Ising model on the three-layer fcc(111) film, with J₁, J₁′, J₁″, J₃ and J₃′

The infinite three-layer fcc(111) film consists of the integer points (x, y, z) with x − y ≡ z mod 3 and z = 0, 2 (type A) or 1 (type B), with metric R² = x² + xy + y² + 2z². Each site has a spin σ = ±1, and H = Σ J σᵢσⱼ, counting each pair once, with couplings labelled by symmetry class.

class | R² | example | pairs per site
1 | 3 | (0,0,0) to (1,1,0), A–A | 2
1′ | 3 | (0,0,0) to (1,0,1), A–B | 2
1″ | 3 | (1,0,1) to (0,2,1), B–B | 1
3 | 9 | (0,0,0) to (2,1,1), A–B | 4
3′ | 9 | (0,0,0) to (3,0,0), A–A, Δz = 0 | 2

Bound the ground-state energy per site, E₀, for (J₁, J₁′, J₁″, J₃, J₃′) = (−6, −1, 6, −1, 1), (−8, 1, 7, 1, 1), (3, 3, −1, 1, 1) and (5, 4, 2, −1, 1).

With spatial averages C = ⟨σᵢσⱼ⟩, the energy per site is E = 2J₁C₁ + 2J₁′C₁′ + J₁″C₁″ + 4J₃C₃ + 2J₃′C₃′. An inequality that holds in every state of a small cluster can be averaged over all the cluster's symmetry images. That makes it a linear constraint on these moments in any configuration, periodic or not. Below, a, b, c, … are the values on a cluster's sites, in order, and brackets give the classes of their pairs. Each step adds a constraint that the last optimum violates, and minimizes E again. The steps were picked from a wider search, with the final certificate known.

For (−6, −1, 6, −1, 1), E = −12C₁ − 2C₁′ + 6C₁″ − 4C₃ + 2C₃′. Term by term, E ≥ −26 at the moments (C₁, C₁′, C₁″, C₃, C₃′) = (1, 1, −1, 1, −1).
On the triangle a (0,0,0), b (3,0,0), c (1,1,0) [ac, bc in class 1; ab in 3′], ⟨(a+b−c)²⟩ = 3 − 4C₁ + 2C₃′ ≥ 1, as the sum is odd, so L₁ = 1 − 2C₁ + C₃′ ≥ 0. It was −2 at the last optimum; now linear programming gives E ≥ −22 at (1, 1, −1, 1, 1).
On the triangle a (−2,1,0), b (1,0,1), c (0,2,1) [bc in 1″; ab, ac in 3], (b+c−a)² ≥ 1 gives L₂ = 1 + C₁″ − 2C₃ ≥ 0. It was −2; now E ≥ −18 at (1, 1, −1, 0, 1).
On (1,0,1), (2,1,1), (0,2,1) [all pairs in class 1″], (a+b+c)² ≥ 1 gives L₃ = 1 + 3C₁″ ≥ 0. It was −2; now E ≥ −46/3 at (1, 1, −1/3, 1/3, 1).
On (0,0,0), (1,1,0), (0,−1,1) [ab in 1; ac in 1′; bc in 3], (b+c−a)² ≥ 1 gives L₄ = 1 − C₁ − C₁′ + C₃ ≥ 0. It was −2/3; now E ≥ −14 at (1, 1/3, −1/3, 1/3, 1).
The certificate is E + 14 = 2L₁ + 3L₂ + L₃ + 2L₄ + 6(1 − C₁), in which no term is negative. From above, a search of periodic cells suggests σ = +1 only where 3x + z ≡ 1 mod 9 (9-site cell). Per cell 0 of 18, 6 of 18, 6 of 9, 12 of 36 and 0 of 18 pairs are antiparallel, which matches the optimum, so E₀ = −14.
Relative to the ordering energy (a uniformly random configuration’s energy minus this one’s), 14, the gap went 86%, 57%, 29%, 9.5%, 0, and dropping one constraint reopens it to 29% (L₁), 29% (L₂), 14% (L₃) or 9.5% (L₄). For general couplings the multipliers are 2J₃′ on L₁, −J₁′ − 2J₃ on L₂, (J₁′ + J₁″ + 2J₃)/3 on L₃, −2J₁′ on L₄ and 2J₁′ − 2J₁ − 4J₃′ on (1 − C₁). Varying J₁″ alone, the proof holds for J₁″ ≥ 3. Below 3 the structure is beaten by σ = +1 everywhere, with moments (1, 1, 1, 1, 1).

For (−8, 1, 7, 1, 1), E = −16C₁ + 2C₁′ + 7C₁″ + 4C₃ + 2C₃′. With L₁ to L₄, E ≥ −67/3 at (1, −1, −1/3, −1, 1).
On the sites of L₂, (a+b+c)² ≥ 1 gives L₅ = 1 + C₁″ + 2C₃ ≥ 0. It was −4/3; now E ≥ −59/3 at (1, −1, −1/3, −1/3, 1).
On the sites of L₄, (a−b+c)² ≥ 1 gives L₆ = 1 − C₁ + C₁′ − C₃ ≥ 0. It was −2/3; now E ≥ −55/3 at (1, −1/3, −1/3, −1/3, 1).
The certificate is E + 55/3 = 2L₁ + (4/3)L₃ + 3L₅ + 2L₆ + 10(1 − C₁). Take σ = +1 only where 3x + z ≡ 1, 4 mod 9 (9-site cell). Per cell 0 of 18, 12 of 18, 6 of 9, 24 of 36 and 0 of 18 pairs are antiparallel, which matches the optimum, so E₀ = −55/3.
Relative to the ordering energy, 55/3, the gap went 22%, 7.3%, 0, and dropping one constraint reopens it to 22% (L₁), 15% (L₃), 22% (L₅) or 7.3% (L₆). As C₃ = −1/3 − (1/6)L₃ + (1/2)L₅, any configuration within ε of E₀ has −1/3 − (1/8)ε ≤ C₃ ≤ −1/3 + (1/6)ε.

For (3, 3, −1, 1, 1), E = 6C₁ + 6C₁′ − C₁″ + 4C₃ + 2C₃′. With L₁ to L₆, E ≥ −19 at (−1, −1, 1, −1, −1).
On (0,0,0), (1,1,0), (1,0,1) [ab in 1; ac, bc in 1′], (a+b+c)² ≥ 1 gives L₇ = 1 + C₁ + 2C₁′ ≥ 0. It was −2; now E ≥ −13 at (−1, 0, 1, −1, −1).
On (0,0,0), (−1,2,0), (2,1,1) [ab in 1; ac, bc in 3], (a+b+c)² ≥ 1 gives L₈ = 1 + C₁ + 2C₃ ≥ 0. It was −2; now E ≥ −9 at (−1, 0, 1, 0, −1).
On (0,0,0), (3,0,0), (0,3,0) [all pairs in class 3′], (a+b+c)² ≥ 1 gives L₉ = 1 + 3C₃′ ≥ 0. It was −2; now E ≥ −23/3 at (−1, 0, 1, 0, −1/3).
On (2,−1,0), (0,0,0), (1,1,0) [all pairs in class 1], (a+b+c)² ≥ 1 gives L₁₀ = 1 + 3C₁ ≥ 0. It was −2; now E ≥ −7 at (−1/3, −1/3, 1, −1/3, −1/3).
On a (0,0,0), b (1,1,0), c (−1,2,0), d (0,3,0), e (1,0,1), f (2,1,1) [ab, ac, bc, bd, cd in 1; ae, be, bf in 1′; ef in 1″; ce, df in a further class 2, with R² = 6; af, cf, de in 3; ad in 3′], ⟨(a+b+2c+d−e+2f)²⟩ = 12 + 16C₁ − 4C₁″ + 10C₃ + 2C₃′, so L₁₁ = 6 + 8C₁ − 2C₁″ + 5C₃ + C₃′ ≥ 0. It was −2/3; now E ≥ −227/33 at (−7/33, −13/33, 1, −13/33, −1/3).
On (0,0,0), (0,3,0), (1,0,1) [ac in 1′; bc in 3; ab in 3′], (a+b+c)² ≥ 1 gives L₁₂ = 1 + C₁′ + C₃ + C₃′ ≥ 0. It was −4/33; now E ≥ −87/13 at (−3/13, −5/13, 1, −5/13, −3/13).
On a (0,0,0), b (1,1,0), c (−1,2,0), d (0,3,0), e (1,0,1), f (−1,1,1), g (0,2,1) [ab, ac, bc, bd, cd in 1; ae, af, be, bg, cf, cg, dg in 1′; ef, eg, fg in 1″; ag, bf, ce in 2; de, df in 3; ad in 3′], ⟨(a+2b+c+2d+e−f+g)²⟩ = 13 + 22C₁ + 12C₁′ − 2C₁″ + 4C₃′ ≥ 1, so L₁₃ = 6 + 11C₁ + 6C₁′ − C₁″ + 2C₃′ ≥ 0. It was −4/13; now E ≥ −33/5 at (−1/5, −2/5, 1, −2/5, −1/5).
On (0,0,0), (2,1,1), (0,2,1) [bc in 1″; ac in 2; ab in 3], (a+b−c)² ≥ 1 gives 1 − C₁″ + C₃ − C₂ ≥ 0. On a (2,−1,0), b (0,0,0), c (3,0,0), d (1,1,0), e (0,2,1) [ab, ac, ad, bd, cd in 1; de in 1′; be in 2; ae, ce in 3; bc in 3′], ⟨(a+b+c+d+e)²⟩ = 5 + 10C₁ + 2C₁′ + 4C₃ + 2C₃′ + 2C₂ ≥ 1, so 2 + 5C₁ + C₁′ + 2C₃ + C₃′ + C₂ ≥ 0. Adding these two cancels C₂ and leaves L₁₄ = 3 + 5C₁ + C₁′ − C₁″ + 3C₃ + C₃′ ≥ 0. It was −4/5; now E ≥ −6 at (0, −1/2, 1, −1/2, 0).
The certificate is E + 6 = 2L₇ + (1/4)L₈ + (5/4)L₁₂ + (3/4)L₁₄ + (1/4)(1 − C₁″). Take σ = −1 only at (0,0,0), (1,0,1), (2,1,1), (0,2,1), (1,3,1), (0,1,2), with periods (2,2,0), (−2,4,0) (12-site cell). Per cell 12 of 24, 18 of 24, 0 of 12, 36 of 48 and 12 of 24 pairs are antiparallel, which matches the optimum, so E₀ = −6.
Relative to the ordering energy, 6, the gap went 217%, 117%, 50%, 28%, 17%, 15%, 12%, 10%, 0, and dropping one constraint reopens it to 33% (L₇), 3.3% (L₈), 9.3% (L₁₂) or 10% (L₁₄). The simpler choice of σ = −1 only where x + y ≡ 0 mod 2 (6-site cell) has moments (−1/3, −1/3, −1/3, −1/3, −1/3), so the certificate's nonzero term is 1 − C₁″ = 4/3, and it lies (1/4)·(4/3) = 1/3 above the lower bound.

For (5, 4, 2, −1, 1), E = 10C₁ + 8C₁′ + 2C₁″ − 4C₃ + 2C₃′. With L₁ to L₁₄, E ≥ −26/3 at (−1/3, −1/3, −1/3, 1/3, −1/3).
On a (2,−1,0), b (0,0,0), c (3,0,0), d (1,1,0), e (1,0,1), f (2,1,1), g (0,2,1), add these lines, whose means follow the arrows:
  3ab + 2(ac + cd) + ad + bd → 9C₁
  2(ae + be + de) + df + dg → 8C₁′
  fg → C₁″
  −(ag + bf) → −2C₃
  2bc → 2C₃′
  2ce − (af + bg) → 0, in class 2
Over 2⁷ states the least sum is −6, so L₁₅ = 6 + 9C₁ + 8C₁′ + C₁″ − 2C₃ + 2C₃′ ≥ 0. It was −4/3; now E ≥ −22/3 at (−1/3, −1/3, −1/3, 1/3, 1/3).
The certificate is E + 22/3 = L₂ + (1/3)L₁₀ + L₁₅. Take σ = −1 only where y + 2z ≡ 0, 1 mod 4 (12-site cell). Per cell 16 of 24, 16 of 24, 8 of 12, 16 of 48 and 8 of 24 pairs are antiparallel, which matches the optimum, so E₀ = −22/3.
Relative to the ordering energy, 22/3, the gap went 18%, 0, and dropping one constraint reopens it to 18% (L₂), 5.3% (L₁₀) or 18% (L₁₅). For general couplings the multipliers are −2J₃ − J₃′ on L₂, (J₁″ + 2J₃)/3 on L₃, J₁′ − 4J₃′ on L₇, (2J₁ − J₁′ − 5J₃′)/3 on L₁₀ and J₃′ on L₁₅. Varying J₁″ alone, the proof holds for J₁″ ≥ 2.

The searches whose results were kept took 0.2 s, with candidate clusters and inequalities already listed.